Closed-form bounds for a C₂₁H₁₅ radical with four hexagons in the Hubbard model

The molecule is C₂₁H₁₅, with the SMILES [CH2]C=C1C=CC2=CC=C(C=C)C3=CC4=CC=CC=C4C1=C23. Its 21 carbons, numbered in that order, have one π orbital each, and the 24 bonds are 1–2–…–11, 12–13–…–21, 3–20, 6–21, 9–12, 12–21 and 14–19. The Hamiltonian is H = −t Σ hᵢⱼ + U Σ nᵢ↑nᵢ↓, where hᵢⱼ = Σσ (c†ᵢσ cⱼσ + h.c.) hops along a bond. Here t = 1 and U = 12, so energies are in units of t.

We bracket E₀, the lowest energy of this finite lattice model with 21 π electrons, from the bond graph and its spectrum. Working figures are rounded, while bounds come from interval arithmetic.

Bounds are rounded outwards (lower ones down, upper ones up), and working figures to the nearest. Gaps and percentages come from the printed bounds, and a percentage after “at least” is rounded down.

The graph is bipartite, with the 11 atoms 1, 3, 5, 7, 9, 11, 13, 15, 17, 19 and 21 on one sublattice and 10 on the other, so by Lieb's theorem the ground state has spin 1/2. Its adjacency matrix A has one zero eigenvalue, and the others are ±x, where y = x² solves y¹⁰ − 24y⁹ + 241y⁸ − … + 187 = 0. So x = 2.56648, 2.10392, 1.99247, 1.56458, 1.44840, 1.25064, 1 (twice), 0.72140 and 0.62168. Dropping the repulsion gives E₀ ≥ −2Σx ≥ −28.540.

At half filling the repulsion equals 6Σ(nᵢ − 1)². Give each atom all of its repulsion and half of each hop. Its d neighbours act as one orbital with hopping √d/2, so that star's lowest energy is 3 − √(9 + d). With two of degree 1, 11 of degree 2 and eight of degree 3, E₀ ≥ −2×0.1623 − 11×0.3167 − 8×0.4642 = −7.5219.

Langer and Mattis's bound splits H − 63 by spin, into two copies of Tσ + 3Σsᵢ(nᵢσ − ½), where Tσ is one spin's hopping and sᵢ = 2nᵢ,−σ − 1 = ±1 is conserved. With s the diagonal matrix of those signs, each is at least −½tr√(A² + 9 − 3(As + sA)). Changing sign on one sublattice reverses only the last term, so by concavity it can be dropped:
E₀ ≥ 63 − tr√(A² + 9) ≈ 63 − 2(3.9480 + 3.6642 + 3.6014 + 3.3835 + 3.3313 + 3.2502 + 2×3.1623 + 3.0855 + 3.0637) − 3 = −7.3048, and the certified bound is E₀ ≥ −7.305.

For upper bounds, let the two spins fill the negative levels of −A with opposite staggered potentials ±Δ. At Δ = 5.8, with ω = √(x² + Δ²), each eigenvalue ±x contributes −x²/ω to the hopping energy and Δ/ω to the total staggered moment.

x | eigenvalues | ω | x²/ω | Δ/ω
2.56648 | 2 | 6.34246 | 1.03853 | 0.91447
2.10392 | 2 | 6.16980 | 0.71744 | 0.94006
1.99247 | 2 | 6.13269 | 0.64734 | 0.94575
1.56458 | 2 | 6.00732 | 0.40749 | 0.96549
1.44840 | 2 | 5.97812 | 0.35092 | 0.97020
1.25064 | 2 | 5.93330 | 0.26361 | 0.97753
1.00000 | 4 | 5.88558 | 0.16991 | 0.98546
0.72140 | 2 | 5.84469 | 0.08904 | 0.99235
0.62168 | 2 | 5.83322 | 0.06626 | 0.99431
0.00000 | 1 | 5.80000 | 0.00000 | 1.00000

The hopping energy is −7.84090, and the moment per atom is m = 0.968674. Each atom's double occupancy is (1 − mᵢ²)/4, and uneven moments only lower the total, so this spin-density wave's repulsion is at most 63(1 − m²) ≈ 3.88525, and E₀ ≤ −3.955. A self-consistent unrestricted determinant reaches −3.960, with |n↑ − n↓| = 0.99 (1, 11), 0.97 (2, 4, 5, 7, 8, 10, 13, 15, 16, 17, 18) and 0.96 (3, 6, 9, 12, 14, 19, 20, 21) on the atoms in brackets.

A product of singlets puts the six-electron ground state on the hexagons {3, 4, 5, 6, 20, 21} and {14, 15, 16, 17, 18, 19} (at most −1.3998 each) and the two-electron one on 1–2, 8–9, 10–11 and 12–13 (6 − √40 = −0.3246 each), and leaves one electron on atom 7. The other eight bonds average to zero, so E₀ ≤ −4.097.

With the product of singlets, −7.305 ≤ E₀ ≤ −4.097, a gap of 78% of that state's binding energy from separate atoms. A matrix-product state of bond dimension 200 reaches −5.179, so at least 33% of that gap is on the upper side. Redoing the closed-form constructions at other U gives:

U | E₀ ≥ | ≤ spin-density wave | ≤ product of singlets | gap to the best of these
0.5 | −26.172 | −25.920 | −21.612 | 0.97%
1 | −24.061 | −23.308 | −19.448 | 3.2%
2 | −20.530 | −18.155 | −15.763 | 13%
4 | −15.541 | −10.987 | −10.651 | 41%
8 | −10.080 | −5.854 | −5.984 | 68%
16 | −5.680 | −2.981 | −3.105 | 83%